Is there a gap in a qubit chain with the moves 001 ↔ 100 and 011 ↔ 101?

Each site of an infinite chain has the states |0⟩, |1⟩, and H = Σhᵢ, where hᵢ acts on 3 consecutive sites as P₁ + P₂ + 2P₃, with orthogonal projectors on
P₁: |001⟩ − 3|100⟩
P₂: |011⟩ − |101⟩
P₃: the span of |010⟩, |110⟩, |111⟩
Bound Δ, the infimum of the positive spectrum over all finite defects and domain walls between zero-energy states.

All bounds are rounded outwards (lower ones down, upper ones up). The percentage width comes from the printed bounds, as does the percentage after “at least”, which is rounded down.

The moves conserve the count N(1). Up to period 3, the repeating pattern on which no term acts is 0.

Upper bounds. H maps a finite defect in such patterns only to other shapes and positions of it, and any positive level among these is at least Δ (z is the Bloch phase per step, tried at ±1). A search of hundreds of defects for low levels gave this example:
- …000 1 000… only hops, in steps of 2. On it 10H = 30 − 3z − 3z⁻¹. At z = 1 this is 12/5.

On 4 sites, h₁+h₂ splits the strings on which it acts into connected classes:
0001 0100: [[1,−3], [−3,29]]/10, characteristic polynomial 5x² − 15x + 1, eigenvalues (15 − √205)/10, (15 + √205)/10
0010 1000: [[21,−3], [−3,9]]/10, characteristic polynomial 5x² − 15x + 9, eigenvalues (15 − 3√5)/10, (15 + 3√5)/10
0011 0101 1001 1100: [[6,−5,−3,0], [−5,25,0,0], [−3,0,10,−3], [0,0,−3,29]]/10, characteristic polynomial 50x⁴ − 350x³ + 803x² − 655x + 143, eigenvalues 0.340, 1.09, 2.63, 2.95
0110 1010: [[5,−1], [−1,5]]/2, eigenvalues 2, 3
0111 1011 1101: [[5,−1,0], [−1,2,−1], [0,−1,5]]/2, characteristic polynomial (2x − 5)(2x² − 7x + 4), eigenvalues (7 − √17)/4, 5/2, (7 + √17)/4
1110 (and 1 more with this spectrum): 4

On 5 sites, h₁+h₂+h₃ has these lowest classes:
00001 00100 10000: [[1,−3,0], [−3,30,−3], [0,−3,9]]/10, characteristic polynomial 100x³ − 400x² + 291x − 18, eigenvalues 0.0681, 0.860, 3.07
00010 01000: [[21,−3], [−3,29]]/10, eigenvalues 2, 3
00011 00101 01001 01100 10001 10100: [[6,−5,−3,0,0,0], [−5,26,0,0,−3,0], [−3,0,30,−3,0,0], [0,0,−3,34,0,−5], [0,−3,0,0,10,−3], [0,0,0,−5,−3,34]]/10, eigenvalues 0.439, 0.924, 2.69, 2.82, …
00110 01010 10010 11000: [[26,−5,−3,0], [−5,45,0,0], [−3,0,30,−3], [0,0,−3,29]]/10, characteristic polynomial 100x⁴ − 1300x³ + 6186x² − 12802x + 9741, eigenvalues 2.32, 2.74, 3.31, 4.63
00111 01011 01101 10011 10101 11001 11100: [[26,−5,0,−3,0,0,0], [−5,30,−5,0,0,0,0], [0,−5,30,0,−5,0,0], [−3,0,0,15,−5,−3,0], [0,0,−5,−5,30,0,0], [0,0,0,−3,0,30,−3], [0,0,0,0,0,−3,49]]/10, eigenvalues 1.22, 2.19, 2.54, 2.99, …
01111 10111 11011 11101: [[9,−1,0,0], [−1,6,−1,0], [0,−1,6,−1], [0,0,−1,9]]/2, characteristic polynomial (x² − 7x + 11)(2x² − 16x + 31), eigenvalues (7 − √5)/2, (8 − √2)/2, (7 + √5)/2, (8 + √2)/2

A short certificate, checked exactly, is M = 1.01{h₁,h₂} − 0.01{h₂,h₃} + {h₁,h₃} + ΣᵢΣ_P aᵢ(P) g(P) Pᵢ ≥ 0, where h = Σg(P) P:
projector | g | a₁, a₂, a₃ | g − Σa
P₁ | 1 | 0.99, −2.16, 0.21 | 1.96
P₂ | 1 | −3, 1.2, 0.84 | 1.96
P₃ | 2 | −0.83, 0.4, 0.47 | 1.96
The anticommutators have total weight 1 at each distance up to 2, as in H², and farther terms commute and have products ≥ 0. So the translates of M add up to at most H² − 1.96H, and Δ ≥ 1.96.

Lower bounds. Let εₘ be the least nonzero level of m consecutive terms with open ends. Terms more than 2 apart commute, so their products are ≥ 0, and ‖h‖ ≤ 2. Squaring the block and adding its translates, as Knabe did, then gives Δ ≥ (mεₘ − 2² × 2)/(m − 2), which no length below makes positive. More flexibly, a semidefinite program makes Σᵢⱼhᵢhⱼ/(m − |i − j|) − γΣhᵢ/m + Y⊗1 − 1⊗Y ≥ 0 on the block, where Y acts on the excited states of m − 1 terms, within each class of strings that they connect. Over all translates Y cancels and only distant products are missing, so H² ≥ γH and Δ ≥ γ.
m | largest matrix | εₘ ≥ | in the class of | unknowns in Y | γ | seconds
3 | 7 | 0.0681 | 00001 | 27 | 2.39999 | 0.06
4 | 13 | 0.0689 | 000001 | – | not run | 0.01
5 | 24 | 0.0689 | 0000001 | – | not run | 0.01
6 | 46 | 0.0689 | 00000001 | – | not run | 0.02
7 | 86 | 0.0689 | 000000001 | – | not run | 0.04
8 | 166 | 0.0689 | 0000000001 | – | not run | 0.09
9 | 314 | 0.0689 | 00000000001 | – | not run | 0.3

What mattered at m = 3. Each version of that inequality is limited by a worst block state (uncertified), whose products at distance 0, 1, … add up to about the best γ, in units of its energy. With Y = 0 it has 5, 31, 64% of its energy on successive terms, whereas Y forces equal shares.
version | % of its energy in the leading parts of h | products by distance | γ
Y = 0 | P₁: 69, P₃: 31 | 1.311, −1.643, −0.307 | none
full | P₃: 83, P₁: 17 | 1.833, 0.667, −0.100 | 2.39999

So 2.39999 ≤ Δ ≤ 12/5, a width of under 0.001% of the upper bound. The level ε₉ ≤ 0.0690, with ≈0, ≈0, ≈0, ≈0, ≈0, <1, 1, 31, 68% of its energy on successive terms, lies at least 97% below Δ: the ends put it inside the bulk gap.